Slowest relaxation of a stirred mixture of 4 species

N particles react by
A + C ⇌ A + D, k = 2 forward, 3 back
A + C ⇌ 2B, k = 3 forward, 2 back
B + C ⇌ B + D, k = 2 forward, 3 back
2C ⇌ 2D, k = 4 forward, 9 back
C + D ⇌ 2D, k = 2 forward, 3 back
at rates k·nn′/N, or k·n(n − 1)/N for like reactants. Bound the master equation's least nonzero decay rate Δ, over all compositions, as N → ∞.

All bounds are rounded outwards (lower ones down, upper ones up). The percentage width comes from the printed bounds.

Write dp/dt = −Hp/N. Detailed balance holds at A:B:C:D = 2:3:3:2, so H is similar to a sum of positive terms hᵢⱼ, one for each pair of particles. It conserves n(B) + 2n(C) + 2n(D). Two particles: H = [[5,−3,−4], [−2,3,0], [−3,0,4]] on AC,AD,BB; H = [[2,−3], [−2,3]] on BC,BD; H = [[8,0,−18], [0,2,−6], [−8,−2,24]] on CC,CD,DD; and H = 0 on any other pair. So a pair term has norm at most 30.748.

Upper bounds. The fractions obey a′ = −3ac + 2b², b′ = 6ac − 4b², c′ = −5ac + 3ad + 2b² − 2bc + 3bd − 8c² − 2cd + 21d², d′ = 2ac − 3ad + 2bc − 3bd + 8c² + 2cd − 21d². Near an equilibrium, linear observables are eigenfunctions up to an error of order 1/√N, so each nonzero eigenvalue x of the linearized dynamics is at least Δ. Among the species present, its matrix is minus the Jacobian. For absent species it is instead minus the rate matrix of one such particle in that background, which counts as lost when a reaction leaves two of them. A search for equilibria with low x gave these examples. By composition A:B:C:D,
1:0:0:0 has [[0,0,0,0], [0,0,0,0], [0,0,5,−3], [0,0,−2,3]], x²(x² − 8x + 9) = 0, so Δ ≤ 4 − √7 ≤ 1.35425.
0:0:3:2 has [[9,0,0,0], [0,0,0,0], [0,0,52,−78], [0,0,−52,78]]/5, x²(5x − 9)(x − 26) = 0, so Δ ≤ 9/5.
1:9:54:36 has [[162,−36,3,0], [−324,72,−6,0], [162,−36,959,−1434], [0,0,−956,1434]]/100, x²(5000x² − 131350x + 281781) = 0, so Δ ≤ 2.357.
2:3:3:2 has [[9,−12,6,0], [−18,24,−12,0], [9,−12,68,−93], [0,0,−62,93]]/10, x²(100x² − 1940x + 5673) = 0, so Δ ≤ (97 − 2√934)/10 ≤ 3.588.
1:3:6:4 has [[18,−12,3,0], [−36,24,−6,0], [18,−12,115,−168], [0,0,−112,168]]/14, x²(14x² − 325x + 876) = 0, so Δ ≤ 3.113.

Lower bounds. H² sums products of pair terms that coincide (≥ 0), share one particle (T) or are disjoint (R ≥ 0). If T + tR ≥ κH for n particles and some fixed t, averaging over the n-subsets of N particles gives T + tR(n − 3)/(N − 3) ≥ κH(N − 2)/(n − 2). For large N the left side is at most H², so Δ ≥ κ/(n − 2). For n = 3, κ is the least generalized eigenvalue away from the zero mode. On the classes of connected states on which H acts:
AAC,AAD,ABB: H = [[10,−6,−4], [−4,6,0], [−6,0,4]], T = [[62,−48,−20], [−32,30,8], [−30,18,12]], κ² − 8κ + 9 = 0, κ = 4 − √7
ABC,ABD,BBB: H = [[7,−6,−12], [−4,6,0], [−3,0,12]], T = [[56,−39,−120], [−26,30,24], [−30,9,96]], κ² − 13κ + 37 = 0, κ = (13 − √21)/2
ACC,ACD,ADD,BBC,BBD: H = [[18,−3,−18,−4,0], [−4,10,−12,0,−4], [−8,−4,30,0,0], [−6,0,0,8,−6], [0,−3,0,−4,10]], T = [[210,−24,−252,−68,36], [−32,98,−204,24,−44], [−112,−68,330,32,8], [−102,27,108,64,−78], [36,−33,18,−52,78]], 13κ⁴ − 400κ³ + 3757κ² − 8970κ − 12168 = 0, κ = −0.9443
BCC,BCD,BDD: H = [[12,−3,−18], [−4,7,−12], [−8,−4,30]], T = [[72,−6,−144], [−8,68,−186], [−64,−62,330]], 3κ² − 53κ + 202 = 0, κ = (53 − √385)/6
CCC,CCD,CDD,DDD: H = [[24,0,−18,0], [0,12,−6,−54], [−24,−4,28,−18], [0,−8,−4,72]], T = [[384,0,−360,324], [0,360,60,−2700], [−480,40,548,−1116], [96,−400,−248,3492]], κ³ − 73κ² + 1286κ − 5480 = 0, κ = 6.353
That proves nothing.
For n = 4, t = 1, κ is the least generalized eigenvalue away from the zero mode. On the worst classes of connected states on which H acts:
AAAC,AAAD,AABB: H = [[15,−9,−4], [−6,9,0], [−9,0,4]], T + R = [[186,−144,−40], [−96,90,16], [−90,54,24]], κ² − 16κ + 36 = 0, κ = 8 − 2√7
AABC,AABD,ABBB: H = [[12,−9,−12], [−6,9,0], [−6,0,12]], T + R = [[174,−126,−180], [−84,90,48], [−90,36,132]], κ² − 21κ + 94 = 0, κ = (21 − √65)/2
AACC,AACD,AADD,ABBC,ABBD,BBBB: H = [[28,−6,−18,−4,0,0], [−8,18,−18,0,−4,0], [−8,−6,36,0,0,0], [−12,0,0,13,−9,−24], [0,−6,0,−6,13,0], [0,0,0,−3,0,24]], T + R = [[644,−156,−468,−128,60,96], [−208,372,−576,48,−88,0], [−208,−192,756,32,16,0], [−384,108,216,252,−180,−672], [120,−132,72,−120,174,96], [36,0,0,−84,18,480]], κ = 1.746
ABCC,ABCD,ABDD,BBBC,BBBD: H = [[22,−6,−18,−12,0], [−8,15,−18,0,−12], [−8,−6,36,0,0], [−6,0,0,18,−9], [0,−3,0,−6,21]], T + R = [[434,−111,−360,−372,180], [−148,318,−540,144,−324], [−160,−180,756,96,48], [−186,54,108,336,−306], [60,−81,36,−204,402]], 30κ⁴ − 2097κ³ + 51109κ² − 499602κ + 1582700 = 0, κ = 6.130
ACCC,ACCD,ACDD,ADDD,BBCC,BBCD,BBDD: H = [[39,−3,−18,0,−4,0,0], [−6,25,−12,−54,0,−4,0], [−24,−8,39,−27,0,0,−4], [0,−8,−6,81,0,0,0], [−9,0,0,0,20,−6,−18], [0,−6,0,0,−8,16,−18], [0,0,−3,0,−8,−6,40]], T + R = [[1254,−96,−792,648,−200,36,144], [−192,854,−204,−3672,48,−128,120], [−1056,−136,1386,−2268,128,48,−280], [192,−544,−504,4914,0,32,16], [−450,54,216,0,352,−114,−396], [108,−192,108,324,−152,342,−648], [144,60,−210,54,−176,−216,1044]], κ = 1.665
So Δ ≥ 0.832.

Lower bounds on Δ as n grows. Knabe's version uses only the n-particle gap ε and the pair term's norm, and the other columns are κ/(n − 2):
n | largest matrix | gap ε of H ≥ | Knabe (ε − 30.748)/(n − 2) | t = 0 | t = 1 | t = 100 | seconds
3 | 5 | 5.101 | none | fails (≈ −0.94) | fails (≈ −0.94) | fails (≈ −0.94) | 0.02
4 | 7 | 6.583 | none | 0.417 | 0.832 | 1.05 | 0.06
5 | 9 | 8 | none | 0.894 | 1.24 | 1.35424 | 0.07
7 | 15 | 10.76 | none | 1.258 | 1.35424 | 1.35424 | 0.1
10 | 26 | 14.86 | none | 1.35424 | 1.35424 | 1.35424 | 0.2
15 | 51 | 21.66 | none | 1.35424 | 1.35424 | 1.35424 | 0.4
25 | 126 | 35.23 | 0.194 | 1.35424 | 1.35424 | 1.35424 | 1

So 1.35424 ≤ Δ ≤ 1.35425, a width of under 0.001% of the upper bound. A worst state (uncertified) at n = 25, t = 100 has mean composition 96:1:1:2%, against 100:0:0:0% for the best equilibrium above.